Energy bounds for the spin-½ Heisenberg–XX chain with bronze-mean bonds

An infinite chain has spins Sₙ of length ½ (ħ = 1). A bond of type A adds 0.25 Sₙ·Sₙ₊₁ to H, and one of type B adds SˣₙSˣₙ₊₁ + SʸₙSʸₙ₊₁. The letters are those of the infinite word that A → AAAB, B → A generates. Bound the ground-state energy per site, e.

Bounds are rounded outwards (lower ones down, upper ones up). Gaps come from the printed bounds.

The word begins AAABAAABAAABAAAABAAABAAA. The letter counts transform by [[3, 1], [1, 0]], with leading eigenvalue (3 + √13)/2, so A and B have frequencies (1 + √13)/6 and (5 − √13)/6. Counting longer words in the substituted ones gives theirs likewise. Share each term equally among the windows of three spins that hold it. H is the sum of the windows' operators, so e is at least the mean of their lowest levels.

bonds | frequency | operator | lowest level
AA | (−2 + √13)/3 | 0.125 S₁·S₂ + 0.125 S₂·S₃ | −0.125
AB | (5 − √13)/6 | 0.125 S₁·S₂ + 0.5 (Sˣ₂Sˣ₃ + Sʸ₂Sʸ₃) | −0.26162
BA | (5 − √13)/6 | 0.5 (Sˣ₁Sˣ₂ + Sʸ₁Sʸ₂) + 0.125 S₂·S₃ | −0.26162

So e ≥ −0.1886.

On four spins equal shares give −0.1963. Shares may depend on the word, if they still add up along the chain. These optimized and rounded ones do better:

bonds | frequency | operator | lowest level
AAA | (−3 + √13)/2 | 0.05 S₁·S₂ + 0.15 S₂·S₃ + 0.05 S₃·S₄ | −(5 + 2√7)/80 ≈ −0.1286
AAB | (5 − √13)/6 | 0.05 S₁·S₂ + 0.2 S₂·S₃ + 0.5 (Sˣ₃Sˣ₄ + Sʸ₃Sʸ₄) | −0.3139
ABA | (5 − √13)/6 | 0 | 0
BAA | (5 − √13)/6 | 0.5 (Sˣ₁Sˣ₂ + Sʸ₁Sʸ₂) + 0.2 S₂·S₃ + 0.05 S₃·S₄ | −0.3139

So e ≥ −0.1849.

On five spins equal shares give −0.1826. These optimized and rounded ones do better:

bonds | frequency | operator | lowest level
AAAA | (−7 + 2√13)/3 | 0.02 S₁·S₂ + 0.1 S₂·S₃ + 0.1 S₃·S₄ + 0.03 S₄·S₅ | −0.1190
AAAB | (5 − √13)/6 | 0.02 S₁·S₂ + 0.06 S₂·S₃ + 0.02 S₃·S₄ + 0.04 (Sˣ₄Sˣ₅ + Sʸ₄Sʸ₅) | −0.0676
AABA | (5 − √13)/6 | 0.06 S₁·S₂ + 0.12 S₂·S₃ + 0.46 (Sˣ₃Sˣ₄ + Sʸ₃Sʸ₄) + 0.09 S₄·S₅ | −0.2932
ABAA | (5 − √13)/6 | 0.08 S₁·S₂ + 0.46 (Sˣ₂Sˣ₃ + Sʸ₂Sʸ₃) + 0.1 S₃·S₄ + 0.05 S₄·S₅ | −0.2806
BAAA | (5 − √13)/6 | 0.04 (Sˣ₁Sˣ₂ + Sʸ₁Sʸ₂) + 0.04 S₂·S₃ + 0.08 S₃·S₄ + 0.03 S₄·S₅ | −0.0868

So e ≥ −0.1777.

From above, cut the chain into blocks in symmetrized ground states, so that cut bonds average to zero. For example, open blocks have ground energies −0.188 for A, −0.500 for B, −0.404 for AAA, −0.703 for AAB and −0.601 for ABA. Optimized cuts give e ≤ −0.159 for blocks of up to 2 spins, −0.1666 for 4, −0.1687 for 6, −0.1696 for 8, −0.1701 for 10, −0.1705 for 12 and −0.1707 for 14. With up to six, the main blocks are AABAA (28% of the spins), BAAAB (28%) and BAAA (18%). After 6 substitutions A and B become blocks of 1549 and 469 spins that tile the chain with the frequencies of A and B. On them, matrix-product states of bond dimension 16 have energies of at most −266.75 and −80.45, so the mean energy over the mean length gives e ≤ −0.1721.

In the optimized lower bounds below, each window may pass to the next any operator on their common spins, which can beat the shares printed above. A gap is the distance to −0.1721, as a fraction of |e| ≈ 0.1721.

spins | words | equal shares | gap | optimized | gap | time
3 | 3 | −0.1886 | 9.6% | −0.1886 | 9.6% | 0.08 s
4 | 4 | −0.1963 | 14% | −0.1847 | 7.3% | 0.1 s
5 | 5 | −0.1826 | 6.1% | −0.1773 | 3.0% | 0.2 s
6 | 6 | −0.1849 | 7.4% | −0.1760 | 2.3% | 0.7 s
7 | 7 | −0.1801 | 4.6% | −0.1745 | 1.4% | 5 s

Hence −0.1745 ≤ e ≤ −0.1721. The lower bound comes from the optimized windows of seven spins in this table, by a separate certificate that is not printed.